A rank-one comparison for the transverse-field Ising model on a square

Each site has a spin ½ with Pauli matrices X, Y, Z, and a string is a product of these. Enclose the lowest eigenvalue E₀ of
  (a) H = 2Z₁Z₂ + 2Z₁Z₄ + 2Z₂Z₃ + 2Z₃Z₄ − 5X₁ − 5X₂ − 5X₃ − 5X₄
  (b) H = −2Z₁Z₂ − 2Z₁Z₄ − 2Z₂Z₃ − 2Z₃Z₄ − 3X₁ − 3X₂ − 3X₃ − 3X₄
  (c) H = −Z₁Z₂ − Z₁Z₄ − 2Z₂Z₃ − 2Z₃Z₄ − 6X₁ − 6X₂ − 5X₃ − 6X₄

Bounds, including intermediate ones, are rounded outwards (lower ones down, upper ones up). Percentages come from the rounded numbers as printed.

(a) Write H = T + V, with T the field. Flipping all spins changes neither. In the Z basis and in binary order from all up, with the first spin kept up, V = 8, 0, 0, 0, 0, −8, 0, 0. Adding the two minima gives E₀ ≥ −20 − 8 = −28.

By Perron–Frobenius the ground state is even under that flip, and an even excitation of T's ground state φ reverses at least two X's. In the even sector, T's lowest level is −20 and its next is Δ = 2(5 + 5) = 20 higher, so there T ≥ −20|φ⟩⟨φ|. With D = V + 20.87, this gives H + 20.87 ≥ D − Δ|φ⟩⟨φ|. As D is positive, the right side is nonnegative just when ⟨φ|D⁻¹|φ⟩ ≤ 1/Δ, and φ weights all configurations equally. Counting equal values of V together, 8⟨φ|D⁻¹|φ⟩ is
  1/12.87 + 6/20.87 + 1/28.87 ≤ 0.3999 ≤ 8/20,
which proves E₀ ≥ −20.87.

For an upper bound, start from the state with X₁ = X₂ = X₃ = X₄ = 1. With c = cos θ and s = sin θ, U = exp(iθG/2) has U†PU = cP + i·sPG if P anticommutes with G. Apply U in turn for
  G = Z₂Y₃, c₁ = 40/41, s₁ = −9/41
  G = Z₃Y₄, c₂ = 40/41, s₂ = −9/41
  G = Y₁Z₄, c₃ = 40/41, s₃ = −9/41
  G = Z₁Y₂, c₄ = 40/41, s₄ = −9/41
Only products of the fixed strings have nonzero means in the starting state, so ⟨Z₁Z₂⟩ = s₁s₂s₃c₄ + c₁s₄ = −634320/2825761, ⟨Z₁Z₄⟩ = s₃ = −9/41, ⟨Z₂Z₃⟩ = s₁c₄ + c₁s₂s₃s₄ = −634320/2825761, ⟨Z₃Z₄⟩ = s₂ = −9/41, ⟨X₁⟩ = c₃c₄ = 1600/1681, ⟨X₂⟩ = c₁c₄ − s₁s₂s₃s₄ = 2683039/2825761, ⟨X₃⟩ = c₁c₂ = 1600/1681, ⟨X₄⟩ = c₂c₃ = 1600/1681. This gives ⟨H⟩ = 2·(−634320/2825761) + 2·(−9/41) + 2·(−634320/2825761) + 2·(−9/41) − 5·(1600/1681) − 5·(2683039/2825761) − 5·(1600/1681) − 5·(1600/1681) ≤ −20.8006.

Hence −20.87 ≤ E₀ ≤ −20.8006, a gap of 8.7% of the trial energy's depth below the lowest level of the field alone (at −20). Numerically (uncertified) E₀ ≈ −20.8457, so the upper bound has 65% of the slack.

(b) Now V = −8, 0, 0, 0, 0, 8, 0, 0. Adding the two minima gives E₀ ≥ −12 − 8 = −20.

In the even sector, T's lowest level is −12 and its next is Δ = 2(3 + 3) = 12 higher, so there T ≥ −12|φ⟩⟨φ|. With D = V + 13.6, this gives H + 13.6 ≥ D − Δ|φ⟩⟨φ|. Then 8⟨φ|D⁻¹|φ⟩ is
  1/5.6 + 6/13.6 + 1/21.6 ≤ 0.6661 ≤ 8/12,
which proves E₀ ≥ −13.6.

For an upper bound, start from the state with X₁ = X₂ = X₃ = X₄ = 1. Apply U in turn for
  G = Z₂Y₃, c₁ = 24/25, s₁ = 7/25
  G = Z₃Y₄, c₂ = 24/25, s₂ = 7/25
  G = Y₁Z₄, c₃ = 12/13, s₃ = 5/13
  G = Z₁Y₂, c₄ = 24/25, s₄ = 7/25
Then ⟨Z₁Z₂⟩ = s₁s₂s₃c₄ + c₁s₄ = 12096/40625, ⟨Z₁Z₄⟩ = s₃ = 5/13, ⟨Z₂Z₃⟩ = s₁c₄ + c₁s₂s₃s₄ = 12096/40625, ⟨Z₃Z₄⟩ = s₂ = 7/25, ⟨X₁⟩ = c₃c₄ = 288/325, ⟨X₂⟩ = c₁c₄ − s₁s₂s₃s₄ = 37097/40625, ⟨X₃⟩ = c₁c₂ = 576/625, ⟨X₄⟩ = c₂c₃ = 288/325. This gives ⟨H⟩ = −2·(12096/40625) − 2·(5/13) − 2·(12096/40625) − 2·(7/25) − 3·(288/325) − 3·(37097/40625) − 3·(576/625) − 3·(288/325) ≤ −13.3414.

Hence −13.6 ≤ E₀ ≤ −13.3414, a gap of 19% of the trial energy's depth below the lowest level of the field alone (at −12). Numerically E₀ ≈ −13.5200, so the upper bound has 69% of the slack.

(c) Now V = −6, 0, 2, 0, 0, 6, 0, −2. Adding the two minima gives E₀ ≥ −23 − 6 = −29.

In the even sector, T's lowest level is −23 and its next is Δ = 2(5 + 6) = 22 higher, so there T ≥ −1 − 22|φ⟩⟨φ|. With D = V + 22.47, this gives H + 23.47 ≥ D − Δ|φ⟩⟨φ|. Then 8⟨φ|D⁻¹|φ⟩ is
  1/16.47 + 1/20.47 + 4/22.47 + 1/24.47 + 1/28.47 ≤ 0.3636 ≤ 8/22,
which proves E₀ ≥ −23.47.

For an upper bound, take these blocks side by side (unnormalized, with Z = 1 on ↑):
  |↑⟩ + |↓⟩ on site 1, with ⟨X₁⟩ = 1, ⟨Z₁⟩ = 0
  6|↑↑↑⟩ + 5|↑↑↓⟩ + 4|↑↓↑⟩ + 5|↑↓↓⟩ + 5|↓↑↑⟩ + 4|↓↑↓⟩ + 5|↓↓↑⟩ + 6|↓↓↓⟩ on sites 2, 3 and 4, with ⟨X₂⟩ = ⟨X₄⟩ = 50/51, ⟨Z₂⟩ = ⟨Z₄⟩ = 0, ⟨X₃⟩ = 49/51, ⟨Z₂Z₃⟩ = ⟨Z₃Z₄⟩ = 10/51
A term's mean is the product of its parts' means in the blocks. This gives ⟨H⟩ = −2·(10/51) − 2·(10/51) − 6 − 6·(50/51) − 5·(49/51) − 6·(50/51) = −397/17 ≤ −23.3529.

Hence −23.47 ≤ E₀ ≤ −23.3529, a gap of 33% of the trial energy's depth below the lowest level of the field alone (at −23). Numerically E₀ ≈ −23.4543, so the upper bound has 87% of the slack.